A strict-correlation bound on the ground state of four electrons hopping on 10 sites of a triangular lattice

A finite lattice model has four spin-½ electrons, at most two per site. Along two unit vectors at 60°, the sites are A (3,0), B (2,1), C (3,1), D (4,1), E (1,2), F (2,2), G (0,3), H (1,3), J (2,3), K (1,4):

     A
    B C D
   E F
  G H J
     K

The gate-screened pair energy 120(1/r − 1/√(r² + 16)) is rounded to w = 91, 42, 33, 20, 16, 12 at squared distances r² = 1, 3, 4, 7, 9, 12. A pair on one site has w = 270. With n_i counting the particles on site i, the Hamiltonian is Ĥ = T + W, where W is the total repulsion and T hops with amplitude −t = −30 along the bonds AB, AC, BC, BE, BF, CD, CF, EF, EG, EH, FH, FJ, GH, HJ, HK, JK. E₀ is its lowest eigenvalue.

Bounds are rounded outwards (lower ones down, upper ones up). Gaps come from the printed numbers.

The pair energies are
    A   B   C   D   E   F   G   H   J   K
A 270  91  91  42  33  42  16  20  20  12
B     270  91  33  91  91  33  42  33  20
C         270  91  42  91  20  33  42  20
D             270  20  42  12  20  33  16
E                 270  91  91  91  42  33
F                     270  42  91  91  42
G                         270  91  33  42
H                             270  91  91
J                                 270  91
K                                     270

Upper bounds. Without hopping, the best configuration (list of occupied sites) is ADGK, with repulsion 42 + 16 + 12 + 12 + 16 + 42 = 140, so E₀ ≤ 140. A trial vector from diagonalizing 2025 states of least |S_z| gives E₀ ≤ −29.17, with ⟨n⟩ = A 0.53, B 0.34, C 0.33, D 0.72, E 0.29, F 0.20, G 0.45, H 0.36, J 0.31, K 0.48 (rounding makes them total 4.01). Gaps are relative to the 169.17 that hopping gains.

Lower bounds. For any potential u, Ĥ = (T + Σ u_i n_i) + (W − Σ u_i n_i). The first part describes free fermions, and is at least the sum of its lowest filled levels, which are rounded down here. The second is classical, and is at least its minimum over the 615 configurations.
1. Take u = 0. The filled levels sum to −2·111.68 − 2·65.71 = −354.78. The classical minimum is 140, at ADGK. So E₀ ≥ −214.78 (gap 110%).
2. Take the mean field of the trial occupations, Σ_{j≠i} w_ij ⟨n_j⟩ + 135⟨n_i⟩, rounded and shifted: u = (13, 48, 69, 11, 43, 73, 0, 62, 29, 0). The filled levels sum to −2·67.01 − 2·32.38 = −198.78. The classical minimum is 156 − 67 = 89, at ADEK (tied with BDGJ). So E₀ ≥ −109.78 (gap 48%).
3. Maximize over u, which is Kohn–Sham theory with the strictly correlated functional, and round: u = (18, 55, 75, 0, 55, 86, 9, 84, 44, 14). The filled levels sum to −2·54.54 − 2·25.66 = −160.40. The classical minimum is 231 − 162 = 69, at ACEK (tied with 9 others). So E₀ ≥ −91.40 (gap 37%).

Before u is rounded, mixtures of the free ground states and of the classical minima share one density, A 0.57, B 0.43, C 0.42, D 0.44, E 0.31, F 0.26, G 0.39, H 0.40, J 0.32, K 0.46 (uncertified). The determinant of the filled levels is itself a trial state, with energy at most 32.2. The gap of 62.23 has two sources: the trial vector lies 27.18 above step 3's sum of levels and 35.05 above its classical minimum. Eight of the vector's likeliest configurations are
configuration | repulsion W | Σu | W − Σu above its minimum | probability
ADGK | 42 + 16 + 12 + 12 + 16 + 42 = 140 | 41 | 30 | 0.045
ADEK | 42 + 33 + 12 + 20 + 16 + 33 = 156 | 87 | 0 | 0.042
BDGK | 33 + 33 + 20 + 12 + 16 + 42 = 156 | 78 | 9 | 0.039
ADGJ | 42 + 16 + 20 + 12 + 33 + 33 = 156 | 71 | 16 | 0.038
ADHK | 42 + 20 + 12 + 20 + 16 + 91 = 201 | 116 | 16 | 0.029
BDGJ | 33 + 33 + 33 + 12 + 33 + 33 = 177 | 108 | 0 | 0.027
ADEJ | 42 + 33 + 20 + 20 + 33 + 42 = 190 | 117 | 4 | 0.027
ADGH | 42 + 16 + 20 + 12 + 20 + 91 = 201 | 111 | 21 | 0.027

Changing the hopping, with u optimized anew and each gap relative to that hopping's gain:
t | E₀ ≥, with u = 0 | E₀ ≥, best u | E₀ ≤ | gap
2 | 116.3 | 138.614 | 138.955 | 33%
5 | 80.8 | 130.22 | 133.49 | 50%
20 | −96.6 | 12.04 | 54.33 | 49%
30 | −214.8 | −91.40 | −29.17 | 37%
50 | −451.3 | −313.63 | −229.65 | 23%
200 | −2225.1 | −2069.49 | −1956.19 | 5.4%